Flux 0 or π in the attractive Hubbard model on the two-leg ladder

Spin-½ electrons move on an infinite one-dimensional lattice with sites A and B in each cell. Each cell's bonds, with the far end's cell offset in brackets, are of two types:
  α (legs): A–A(1), B–B(1), with t = 1
  β (rungs): A–B, with t = 1.5
Each site has three bonds.

  H = −Σ_bonds t T_ij + Σ_sites U d_i,

with T_ij = Σ_σ (c†_iσ c_jσ + h.c.), n_i = n_i↑ + n_i↓ and d_i = n_i↑ n_i↓. Here U = −4. In a second model t has the opposite sign on A–A(1), in every cell. Which has the lower ground-state energy per site e, at n = 1/4, 1/2, 3/4, 1 and 5/4 electrons per site?

Bounds are rounded outwards (lower ones down, upper ones up). Gaps come from the printed numbers.

Only the product of signs around a ring matters. The mean diagonal element of the k-th power of the matrix −t_ij sums closed walks of k steps. For k = 2 to 6 it is 4.25, 0, 38.0625, 0 and 385.765625 in the first model, and 4.25, 0, 20.0625, 0 and 102.265625 in the second, so rings of four sites tell them apart.

Lower bounds come from Anderson's argument. In a symmetry-averaged state equivalent terms have equal means, so one cell of H − μ Σ n_i has the same mean as any cluster operator h with the same total coefficient for each type of term. That mean is at least the lowest level of h over all particle numbers. All sites are equivalent. In the second model the symmetries may change signs of c, so within a type a hopping on a reversed bond counts with a minus sign. The coefficients are optimized on the sites A0 A1 B1 A2, and then on A0 B0 A1 B1 A2 B2 A3 B3, there with T_ij and S_i·S_j allowed on further pairs (S_i the spin at i), in 7 s a point. Sites are named by position, so B1 is site B of cell 1. Upper bounds are from matrix-product states of bond dimension up to 56. The gap between the two is given relative to the energy that the upper bound gains over uncorrelated sites, filled at random so as to minimize just the on-site terms.

For the first model at n = 3/4, with sites numbered from 1 as listed, the coefficients on four sites, at μ = −2.34, round to
  h = −2(T_12 + T_24)/2 − 1.5 T_23 − 6.8 d_2 − 1.2 d_3 + 4.01 n_2 + 0.67 n_3.
With 0, 1, 2, … electrons the lowest levels are about 0.00, −0.67, −1.985, −1.985, −1.985, −1.983, −1.983, 0.44, 1.36. The proved minimum gives e ≥ [−1.9852 − 2.34 × 1.5]/2 ≥ −2.748.

The table's other lower bounds, including all those on 8 sites, come from separate certificates that are not shown. Unless stated otherwise, what follows uses the better lower bound in each row.
n | model | lower bound, 4 sites | lower bound, 8 sites | upper bound | uncorrelated sites | gap
1/4 | first | −1.050 | −0.991 | −0.947 | −0.500 | 9.8%
1/4 | second | −1.050 | −0.854 | −0.833 | −0.500 | 6.3%
1/2 | first | −2.099 | −1.827 | −1.763 | −1.000 | 8.4%
1/2 | second | −2.099 | −1.692 | −1.649 | −1.000 | 6.6%
3/4 | first | −2.748 | −2.425 | −2.381 | −1.500 | 5.0%
3/4 | second | −2.748 | −2.496 | −2.440 | −1.500 | 6.0%
1 | first | −3.288 | −2.978 | −2.919 | −2.000 | 6.4%
1 | second | −3.288 | −3.234 | −3.208 | −2.000 | 2.2%
5/4 | first | −3.748 | −3.425 | −3.381 | −2.500 | 5.0%
5/4 | second | −3.748 | −3.496 | −3.440 | −2.500 | 6.0%

The second energy minus the first lies, at
  n = 1/4: between −0.854 + 0.947 = 0.093 and −0.833 + 0.991 = 0.158, so the first model is lower.
  n = 1/2: between −1.692 + 1.763 = 0.071 and −1.649 + 1.827 = 0.178, so the first model is lower.
  n = 3/4: between −2.496 + 2.381 = −0.115 and −2.440 + 2.425 = −0.015, so the second model is lower.
  n = 1: between −3.234 + 2.919 = −0.315 and −3.208 + 2.978 = −0.23, so the second model is lower.
  n = 5/4: between −3.496 + 3.381 = −0.115 and −3.440 + 3.425 = −0.015, so the second model is lower.
The 4-site bound has no ring in it, so it cannot tell the models apart. By continuity the two energies cross between n = 1/2 and 3/4.